Casimir bounds for Cr₈ as a triple cubane

All 8 sites are Cr³⁺ (s = 3/2). H = Σ J Sᵢ·Sⱼ over 16 bonds (model values, cm⁻¹):
J = 20 on 1–2, 1–3, 1–4, 2–3, 2–4, 3–4, 3–5, 3–6, 4–5, 4–6, 5–6, 5–7, 5–8, 6–7, 6–8, 7–8
Bound E₀, the lowest of its 65,536 energies, by splitting H into solvable pieces.

Bounds are rounded outwards (lower ones down, upper ones up). Gaps, the slack and its shares come from the printed numbers.

If H is a sum of pieces, E₀ is at least the sum of their lowest eigenvalues. S(A) sums the spins on the sites A, so S(A)² = Σ s(s+1) + 2Σ Sᵢ·Sⱼ. Two such spins of sizes a and b, coupled to c (written a ⊗ b → c), have S(A)·S(B) = [c(c+1) − a(a+1) − b(b+1)]/2. Images are under the 32 symmetries generated by (7 8), (5 6), (3 4), (1 2) and (1 7)(2 8)(3 5)(4 6).

Minimizing each bond, E₀ ≥ −16×20×(3/2)×(3/2 + 1) = −1200. That would need S₃·S(1,2,4,5,6) = −5×3.75 = −18.75, below its minimum −12.75.

A star is a site with some of its neighbours. A linear program shares the couplings among stars:
  10 S₃·S(1,2,4,5,6) ≥ −10×(3/2)×(15/2 + 1) = −127.5; likewise S₄·S(1,2,3,5,6), S₅·S(3,4,6,7,8) and S₆·S(3,4,5,7,8)
  10 S₁·S(2,3,4) ≥ −10×(3/2)×(9/2 + 1) = −82.5; likewise S₂·S(1,3,4), S₇·S(5,6,8) and S₈·S(5,6,7)
Pairs in several pieces get their full J: 2×10 = 20 on 1–2, 1–3, 3–4, 3–5 (and pairs equivalent by symmetry). So E₀ ≥ −4×127.5 − 4×82.5 = −840. No weights do better: ⟨Sᵢ·Sⱼ⟩ = −2.25 on 1–2, 3–4, 3–5, 3–6, 4–5, 4–6, 5–6, 7–8; −3 on 1–3, 1–4, 2–3, 2–4, 5–7, 5–8, 6–7, 6–8 obeys all such inequalities at this energy. But it makes S(1,2,3,4)² = 15 + 2×(−2×2.25 − 4×3) = −18, below its minimum 0.

Adding triangles and tetrahedra:
  5 S₃·S(1,2,5,6) ≥ −5×(3/2)×(6 + 1) = −52.5; likewise S₄·S(1,2,5,6), S₅·S(3,4,7,8) and S₆·S(3,4,7,8)
  5 S(1,2,3,4)² ≥ 0; likewise S(5,6,7,8)²
  5 S(3,4,5,6)² ≥ 0
  2.5 S(1,2,3)² ≥ 2.5×(1/2)×(3/2) = 1.875; likewise S(1,2,4)², S(5,7,8)² and S(6,7,8)²
Pairs in several pieces get their full J: 10 + 2×5 = 20 on 1–2, 1–3, 3–5; 2×10 = 20 on 3–4 (and pairs equivalent by symmetry). Subtract the squares' s(s+1) terms, 90×3.75 = 337.5. So E₀ ≥ −4×52.5 + 4×1.875 − 337.5 = −540. Bicliques such as S(3,4)·S(1,2,5,6) gain nothing.

S(A)², S(B)² and S(A)·S(B) commute, so mixed pieces are solvable too, bonded or not:
  10 S(3,4)·S(1,2,5,6) + 8 S(3,4)² + 2 S(1,2,5,6)² is least at 3 ⊗ 6 → 3: 10×(−21) + 8×12 + 2×42 = −30 [2 images]
  10 S(1,2)·S(3,4) + 6 S(1,2)² is least at 3 ⊗ 3 → 0: 10×(−12) + 6×12 = −48 [2 images]
  −4 S₃·S(7,8) + S(7,8)² is least at 3/2 ⊗ 3 → 9/2: −4×4.5 + 12 = −6 [4 images]
Pairs in several pieces get their full J: 12 + 4 + 2×2 = 20 on 1–2; 2×10 = 20 on 1–3, 3–5; 4 − 4 = 0 on 1–5; 16 + 4 = 20 on 3–4 (and pairs equivalent by symmetry). Subtract the squares' s(s+1) terms, 80×3.75 = 300. So E₀ ≥ −2×30 − 2×48 − 4×6 − 300 = −480.

Any state's mean energy bounds E₀ from above. A collinear state with 3, 4, 7, 8 down frustrates 1–2, 3–4, 5–6, 7–8 and gives −12×45 + 4×45 = −360. In a coupled state Sᵢ acts as gᵢS(A) (projection theorem), with g = 1 at first. Joining A to B adds the energy K times the product S(A)·S(B), where K = Σ J gᵢgⱼ over the bonds between them:
  Align S(2,5,6) to 9/2: g = 1/3, inner bonds 20×2.25 = 45.
  Align S(3,4,7) to 9/2: g = 1/3, inner bonds 20×2.25 = 45.
  S(2,5,6) with S₈, 9/2 ⊗ 3/2 → 3: product (12 − 24.75 − 3.75)/2 = −8.25, K = 2×20×(1/3) = 40/3, energy −110; g scales by (24.75 − 8.25)/12 = 11/8 and −3/8.
  S₁ with S(2,5,6,8), 3/2 ⊗ 3 → 9/2: product (24.75 − 3.75 − 12)/2 = 4.5, K = 20×(11/24) = 55/6, energy 41.25; g scales by (3.75 + 4.5)/24.75 = 1/3 and 2/3.
  S(1,2,5,6,8) with S(3,4,7), 9/2 ⊗ 9/2 → 0: product (0 − 24.75 − 24.75)/2 = −24.75, K = 2×20×(1/3)×(1/3) + 8×20×(11/36)×(1/3) + 20×(−1/4)×(1/3) = 515/27, energy −5665/12.
So E₀ ≤ 2×45 − 110 + 41.25 − 5665/12 = −2705/6, with S = 0.

method | certified E₀ | relative gap to −456.08
16 bonds | ≥ −1200.00 | 163%
+ 120 stars | ≥ −840.00 | 84%
+ 15 triangles and tetrahedra | ≥ −540.00 | 18%
+ 27 bicliques | ≥ −540.00 | 18%
8 pieces as above | ≥ −480.00 | 5.2%
SDP, ⟨O†O⟩ ≥ 0 for O linear in the spins (6 moments, <0.1 s) | ≥ −600.01 | 32%
SDP, O quadratic (53 moments, 0.1 s) | ≥ −458.94 | 0.63%
collinear | ≤ −360.00 | 21%
coupled | ≤ −450.83 | 1.2%
matrix-product state (7 multiplets kept, S = 0, 0.9 s) | ≤ −456.08 | 0

Uncertified ⟨Sᵢ·Sⱼ⟩, averaged over images, in the matrix-product state (coupled state in brackets): 2.25 (2.06) on 1–2, −2.75 (−2.64) on 1–3, 2.25 (2.25) on 3–4, −2.44 (−2.52) on 3–5. The last split's slack, −456.08 + 480 = 23.92, divides among its pieces by how far their means in that state (from unrounded correlations) exceed their minima:
piece | mean | minimum | share with images
10 S(1,2)·S(3,4) + 6 S(1,2)² | −38.2 | −48 | 82%
10 S(3,4)·S(1,2,5,6) + 8 S(3,4)² + 2 S(1,2,5,6)² | −28.7 | −30 | 11%
−4 S₃·S(7,8) + S(7,8)² | −5.57 | −6 | 7%